A moment bootstrap for the Hubbard model on the strained honeycomb lattice at n = 1

Spin-½ electrons move on an infinite two-dimensional lattice with sites A and B in each cell. Each cell's bonds, with the far end's cell offset in brackets, are of two types:
  α (zigzag chains): B–A(1,0), B–A(0,1), with t = 1
  β (between chains): A–B, with t = 1.5
Each site has three bonds.

  H = −Σ_bonds t T_ij + Σ_sites (U/2) q_i²,

with T_ij = Σ_σ (c†_iσ c_jσ + h.c.) and q_i = n_i − 1. Here U = 6. There is n = 1 electron per site, and e is the ground-state energy per site. Which families of operators raise the lower bound on e most?

Bounds on e are rounded outwards (lower ones down, upper ones up). Gaps and percentages come from the rounded bounds.

For any operators O_a, the matrix ⟨O_a† O_b⟩ is positive semidefinite. The expectation values (moments) of a ground state averaged over the symmetries of H, particle–hole included, obey this. So the least energy of all symmetric moments that do, and that have the given density, is a lower bound, which a sum of squares certifies. Sites are named by position, so B10 is site B of cell (1,0). The equation of motion
  [c↑(A11), H] = −[c↑(B01) + c↑(B10)] + 6(n↓(A11) − ½) c↑(A11) − 1.5 c↑(B11)
suggests which O to try.

Positive density matrices on single bonds, kept throughout, give e ≥ −2.3079. At that optimum the amplitudes g = ⟨c†_i↑ c_j↑⟩ around a site have Σg² = 3 × 0.4596² ≈ 0.634, above Pauli's limit ⟨n↑⟩(1 − ⟨n↑⟩) = 0.500 × 0.500 ≈ 0.250. Operators are taken from windows: those of radius 0 to 5, counted in bonds, around the site A00 hold 1, 4, 10, 19, 31 and 46 sites. Taking as O every c_i and c†_i in the largest window gives −1.6196. That optimum has Σg² = 3 × 0.2636² ≈ 0.208. The site is empty, spin up, spin down or doubly occupied with probabilities 0.03755, 0.46245, 0.46245 and 0.03755, for which Cauchy–Schwarz allows 0.46245(√0.03755 + √0.03755)² ≈ 0.069, so no state has these moments. Adding b_iσ = (2n_i,−σ − 1)c_iσ gives −0.9699. With windows of radius 0, 1, 2, 3 and 5 this bound is −2.3079, −1.0496, −0.9896, −0.9738 and −0.9699.

Upper bounds come from trial states. Uncorrelated sites, filled at random so as to minimize just the on-site terms, have energy 0. A Hartree–Fock state (local spins up to 0.39, hardly any net spin) gives e ≤ −0.6631. Separate strips holding 11/12 of the bonds, in matrix-product states of bond dimension 120, give e ≤ −0.7730. A gap is the distance from a lower bound to −0.7730, relative to the energy 0.7730 gained over the uncorrelated sites.

Each round now tries every remaining family and keeps the best. One-site operators fill the window of radius 3, and the others that of radius 2, which has 9 bonds. Here a pair i, j is a bond; a triple i, j, k is any three connected sites; l is two bonds from i; S is the spin. Adjoints and all spin components are included. The 4-site ρ is the density matrix of the sites A00 B00 A01 B01. A ground state also has ⟨[H, O]⟩ = 0, which is tried for number-conserving O of low degree whose equation needs no new moments. Trials above a size limit were skipped. Each entry is the rise of the rounded lower bound, in percent of the distance 0.1969 from −0.9699 to the upper bound, and 0 stands for anything under 0.05.
family | new moments at first | round 1 | round 2 | round 3 | round 4 | round 5 | round 6
{n_i, n_i², S_i, c†_i c_j} | 154 | 0 | 0 | 0.1 | 0.2 | 0.2 | 0.2
{c_i c_i, c_i c_j} | 52 | 0 | 0 | 0 | 0 | 0.1 | 0.1
q_i c_j | 136 | 13.6 | 0.6 | 0.6 | kept | kept | kept
S_i c_j | 158 | 39.8 | kept | kept | kept | kept | kept
c†_i c_j c_j | 135 | 3.1 | 0.3 | 0.3 | 2.9 | kept | kept
q_i b_j | 136 | 9.0 | 0.2 | 0.4 | 2.8 | 1.2 | kept
c†_i c_j c_k | 761 | 8.7 | 3.9 | not tried | not tried | not tried | not tried
S_i c_l | 304 | 13.3 | 6.9 | kept | kept | kept | kept
S_i S_l | 103 | 0 | 0 | 0 | 0 | 0 | 0
4-site ρ | 264 | 0 | 0.4 | 0.1 | 0.7 | 1.1 | not tried
⟨[H, O]⟩ = 0 | 0 | 0 | 0.3 | 0 | 0.1 | 0.9 | 0.9
Once q_i c_j is in, the gain from c†_i c_j c_j grows from 0.3% to 2.9%. Once q_i c_j is in, the gain from q_i b_j grows from 0.4% to 2.8%. Most of what q_i c_j offered in round 1 is also supplied by S_i c_j. Most of what q_i b_j offered in round 1 is also supplied by S_i c_j.

In the ladder each row adds to those above it. The last columns are some uncertified means at one optimum. Sums and limits use their unrounded values.
added | moments | largest matrix | seconds for this solve alone | lower bound | gap | q_i² | T_ij on α | T_ij on β | S_i·S_j on α | S_i·S_j on β | Σg² | its Cauchy–Schwarz limit
bonds only | 13 | 4 | <0.1 | −2.3079 | 199% | 0.303 | 1.838 | 1.838 | −0.523 | −0.523 | 0.634 | 0.211
c_i | 51 | 46 | <0.1 | −1.6196 | 110% | 0.075 | 1.054 | 1.054 | −0.694 | −0.694 | 0.208 | 0.069
b_i | 136 | 92 | 0.1 | −0.9699 | 25% | 0.176 | 0.674 | 1.099 | −0.384 | −0.510 | 0.132 | 0.145
S_i c_j | 294 | 110 | 0.3 | −0.8916 | 15% | 0.199 | 0.626 | 1.150 | −0.194 | −0.418 | 0.132 | 0.159
S_i c_l | 689 | 140 | 0.7 | −0.8780 | 14% | 0.201 | 0.618 | 1.149 | −0.170 | −0.411 | 0.130 | 0.160
q_i c_j | 912 | 158 | 1 | −0.8769 | 13% | 0.201 | 0.618 | 1.148 | −0.170 | −0.410 | 0.130 | 0.160
c†_i c_j c_j | 1168 | 176 | 2 | −0.8711 | 13% | 0.201 | 0.615 | 1.145 | −0.172 | −0.417 | 0.129 | 0.160
q_i b_j | 1454 | 194 | 4 | −0.8688 | 12% | 0.200 | 0.610 | 1.145 | −0.172 | −0.422 | 0.129 | 0.160
⟨[H, O]⟩ = 0 | 1454 | 194 | 3 | −0.8670 | 12% | 0.200 | 0.605 | 1.150 | −0.174 | −0.420 | 0.128 | 0.160
A spin with three neighbours has Σ_j S_i·S_j ≥ −1.25. In the row 'b_i', a site holds a spin with probability 0.824, which allows −1.030, yet the sum is −1.277. The later rows respect this to 0.01.

From the bound −0.8670 after round 6, leaving out c_i costs 0.1573; b_i costs 0.1181; S_i c_j costs 0.0291; S_i c_l costs 0.0128; q_i c_j costs 0.0082; c†_i c_j c_j costs 0.0044; q_i b_j costs 0.0023; ⟨[H, O]⟩ = 0 costs 0.0018.

The gap 0.0940 of the best bound splits among the terms of H by the difference of their uncertified means:
term | coefficient per site | mean in the bound | in the best trial state | part of the gap
q_i² | 3 | 0.200 | 0.184 | −0.048
T_ij on α bonds | −1 | 0.605 | 0.319 | 0.286
T_ij on β bonds | −0.75 | 1.150 | 1.342 | −0.144

Result: −0.8670 ≤ e ≤ −0.7730, a gap of 12%. The best mean-field energy found, −0.6631, is too high by 0.1099 to 0.2039.